Frustrated array of π junctions on the lattice of corner-sharing octahedra: moment bootstrap

On the infinite lattice of corner-sharing octahedra (the anion sites of a cubic perovskite), each site has a phase θ and an integer charge n = −i∂/∂θ. A site has 8 neighbours. With θ_ij = θ_i − θ_j,
H = ½ Σ n_i² + (2/3) Σ_⟨ij⟩ cos θ_ij.
Bound the ground-state energy per site, e.

Bounds and proved ranges are rounded outwards (lower ends down, upper ends up). Gaps come from the rounded bounds.

A first lower bound is an uncertainty relation. Let C + iS = −(2/3) Σ_j exp i(θ − θ_j) around a site, so that C² + S² ≤ 256/9. For A = n − i(0.3)S, A†A ≥ 0 reads n² ≥ 0.3C − 0.09S². A site's energy is at least ½n² − ½C ≥ 0.045C² − 0.35C − 1.28, so e ≥ −1.961.

Trial states give the upper bounds −0.583 from a mean-field product with |⟨exp iθ⟩| = 0.83; −0.589 from a product of clusters of 4 sites.

The bootstrap works with the moments of a large periodic lattice's ground state, which stays a ground state when averaged over the space group, complex conjugation, the global phase and (θ, n) → (−θ, −n). Let 1 be a neighbour of site 0, with a prime for another such neighbour, and average over the choices. Products are Weyl-ordered. Then
e = ½⟨n²⟩ + (8/3)⟨cos(θ₀ − θ₁)⟩.
Minimizing this under constraints that the ground state obeys gives a lower bound. For any operators O, the matrix ⟨O†O′⟩ is positive (positivity), and ⟨[H, O]⟩ = 0 (stationarity). As no O can lower the energy, the matrix G(O, O′) = ½⟨O†[H, O′] + O′†[H, O]⟩ is positive too (stability). For example,
⟨[H, n₀ exp i(θ₀ − θ₁)]⟩ = 1/3 + (7/3)⟨cos(θ₁ − θ₁′)⟩ − ⟨n₀n₁ cos(θ₀ − θ₁)⟩ + ⟨n₀² cos(θ₀ − θ₁)⟩ − (1/3)⟨cos(2θ₀ − 2θ₁)⟩ − (7/3)⟨cos(2θ₀ − θ₁ − θ₁′)⟩ = 0
G(n, n) = −(8/3)⟨cos(θ₀ − θ₁)⟩
G(exp(iθ), exp(iθ)) = 1/2
G(n exp(iθ), n exp(iθ)) = 1/8 + (3/2)⟨n²⟩ − (8/3)⟨cos(θ₀ − θ₁)⟩
G(exp(iθ), n exp(iθ)) = 1/4 + ⟨n²⟩

The first rung is positivity for the operators 1, n₀, and n_j and exp ±iθ_0j for the 8 neighbours j of site 0. Later rungs add stationarity and stability, which grow with the moments in use, and these groups of operators (not counting any that the first rung has):
phases (9 operators): exp iθ within one step
doubles (16 operators): exp 2iθ_ij on bonds at site 0
kicks (50 operators): exp iθ_i times 1, n_i, n_j or exp iθ_ij on the same bonds
currents (32 operators): n_i exp ±iθ_ij there
Each dual certificate is checked in interval arithmetic. Its residual is controlled by a priori bounds from ⟨n²⟩ ≤ 5.4, which holds because e is at most the energy of n = 0.

Each row keeps the earlier constraints. Where there was a choice, the first column shows the gap that each candidate would leave, and the best was taken. Gaps to −0.589 are relative to the best trial state's gain over the state n = 0, which is 0.589.
gap if added | added | moments | largest matrix | e ≥ | gap | seconds (other candidates excluded)
– | first rung | 17 | 26 | −0.877 | 49% | 0.02
phases 49%, doubles 49%, kicks 25%, currents 26%, stationarity 49%, stability 49% | kicks | 55 | 50 | −0.739 | 25% | 0.05
phases 25%, doubles 25%, currents 25%, stationarity 25%, stability 25% | stationarity | 55 | 50 | −0.738 | 25% | 0.06
phases 25%, doubles 25%, currents 25%, stability 24% | stability | 276 | 50 | −0.733 | 24% | 0.3
phases 24%, doubles 24%, currents 23% | currents | 276 | 58 | −0.722 | 23% | 0.6
phases 23%, doubles 22% | doubles | 374 | 74 | −0.718 | 22% | 1
– | phases | 374 | 74 | −0.718 | 22% | 1
The last rung has 43 stationarity equations. Its gap is 24% without stability, 24% without currents, 24% without stationarity, 23% without kicks, 23% without doubles and still 22% without phases.

Some optimal moments of the first and last rungs follow. They are uncertified, and quantities at an optimum use their unrounded values. Extremizing a moment on the last rung, with the energy held below the best trial state's, proves a range for it. A dash marks a first-rung moment that isn't in e.
moment | first rung | last rung | proved range
⟨n²⟩ | 0.38 | 0.55 | 0.36 to 0.82
⟨cos(θ₀ − θ₁)⟩ | −0.399 | −0.371 | −0.387 to −0.288
⟨n₀n₁⟩ | – | −0.07 | −0.23 to 0.18
⟨cos(2θ₀ − 2θ₁)⟩ | – | 0.20 | −0.21 to 0.34
At the last optimum, G(exp(iθ), n exp(iθ))² ≤ G(exp(iθ), exp(iθ)) G(n exp(iθ), n exp(iθ)) reads 0.795² ≤ 0.500 × 1.93. In all, −0.718 ≤ e ≤ −0.589. Fitted to the last rung's moments, the operator A ≈ n₀ + 0.35i Σ_j sin θ_0j − 0.016i Σ_j sin 2θ_0j has ⟨A†A⟩ = 0.000066 before rounding, against 0.55 for its first term alone, so its square is a nearly tight constraint.

With kicks, stationarity, stability, currents and doubles added, at other Josephson couplings:
factor | e ≥ | trial state's e | ⟨n²⟩
1/4 | −0.079 | −0.019 | 0.03 to 0.38
1/2 | −0.262 | −0.165 | 0.13 to 0.60
2 | −1.76 | −1.58 | 0.68 to 1.13
4 | −4.01 | −3.76 | 1.12 to 1.60